Temple and Schur bounds for Ni₄ as a square with coupled diagonals

All 4 sites are Ni²⁺ (s = 1). H = Σ J Sᵢ·Sⱼ over 6 bonds (model values, cm⁻¹):
J = 25 on 3–4
J = 20 on 1–2
J = 18 on 1–4, 2–3
J = −4 on 1–3, 2–4
Bound E(S), the lowest energy of total spin S, and find the ground state's spin.

Bounds are rounded outwards (lower ones down, upper ones up), and the squared elements w and the terms of Schur's sum are rounded up. Errors and differences come from the printed numbers.

With S(…) summing spins, H is H₀ = −4 S₁·S₃ − 4 S₂·S₄ + 18 S(1,3)·S(2,4) plus V = 2 S₁·S₂ + 7 S₃·S₄. If S(1,3) and S(2,4) have spins a and b, H₀ has Kambe's levels ε = −11 a(a+1) − 11 b(b+1) + 9 S(S+1) + 16. Piece by piece,
  2 S₁·S₂ ≥ −2×1×(1 + 1) = −4
  7 S₃·S₄ ≥ −7×1×(1 + 1) = −14
So V ≥ −4 − 14 = −18.

By Weyl, a sector's nth level is at least its nth ε − 18; ρ is this bound for n = 2. Its first Kambe state has ⟨H⟩ = η ≥ E, where each bond of V adds J × projection factors × the dot product of the groups it joins. V's squared elements w to other states follow from 6j symbols, and only nonzero ones are listed. Temple gives E ≥ η − Σw/(ρ − η) if η < ρ. The Schur complement gives E ≥ L if L < ρ and Σ w/(ε − 18 − L) ≤ η − L.

S = 0, 3 multiplets: (a, b) = (2, 2) at ε = −116, (1, 1) at −28, (0, 0) at 16.
  η = −116 + 2×(1/2)×(1/2)×(−6) + 7×(1/2)×(1/2)×(−6) = −129.5, and ρ = −46.
  To (1, 1) at −28: w = (2 + 7)²×5/12 = 33.75
  Temple: E ≥ −129.5 − 33.75/83.5 ≥ −129.905.
  Schur: L = −129.903 works, as 33.75/83.903 ≤ 0.4023 ≤ 0.403.

S = 1, 6 multiplets: (a, b) = (2, 2) at ε = −98, (1, 2) at −54, (2, 1) at −54, (1, 1) at −10, …
  η = −98 + 2×(1/2)×(1/2)×(−5) + 7×(1/2)×(1/2)×(−5) = −109.25, and ρ = −72.
  To (1, 2) at −54: w = (2 − 7)²×3/16 = 4.6875
  To (2, 1) at −54: w = (2 − 7)²×3/16 = 4.6875
  To (1, 1) at −10: w = (2 + 7)²×5/16 < 25.32
  Temple: E ≥ −109.25 − 34.695/37.25 ≥ −110.182.
  Schur: L = −109.808 works, as 4.6875/37.808 + 4.6875/37.808 + 25.32/81.808 ≤ 0.124 + 0.124 + 0.3096 = 0.5576 ≤ 0.558.

Diagonalization certifies −129.84935 ≤ E(0) ≤ −129.84934. Errors from that upper end, relative to η − E ≈ −129.5 + 129.84934 = 0.34934, with Schur and Ritz keeping the lowest Kambe states exactly:
  Weyl: ≥ −134 (1188%)
  Temple: ≥ −129.905 (16%)
  1 state: ≥ −129.903 (15%), ≤ −129.5 (100%)
  2 states: ≥ −129.84973 (0.11%), ≤ −129.8466 (0.78%)
Second-order perturbation theory, −129.5 − 33.75/88 ≈ −129.884, is too low by 9.9% of η − E.

For other spins Weyl gives E(2) ≥ −80 from (2, 2), E(3) ≥ −26 from (2, 2), E(4) ≥ 46 from (2, 2). So S = 0 is lowest, by between −109.808 + 129.84934 = 20.04134 and −109.25 + 129.84935 = 20.59935 cm⁻¹.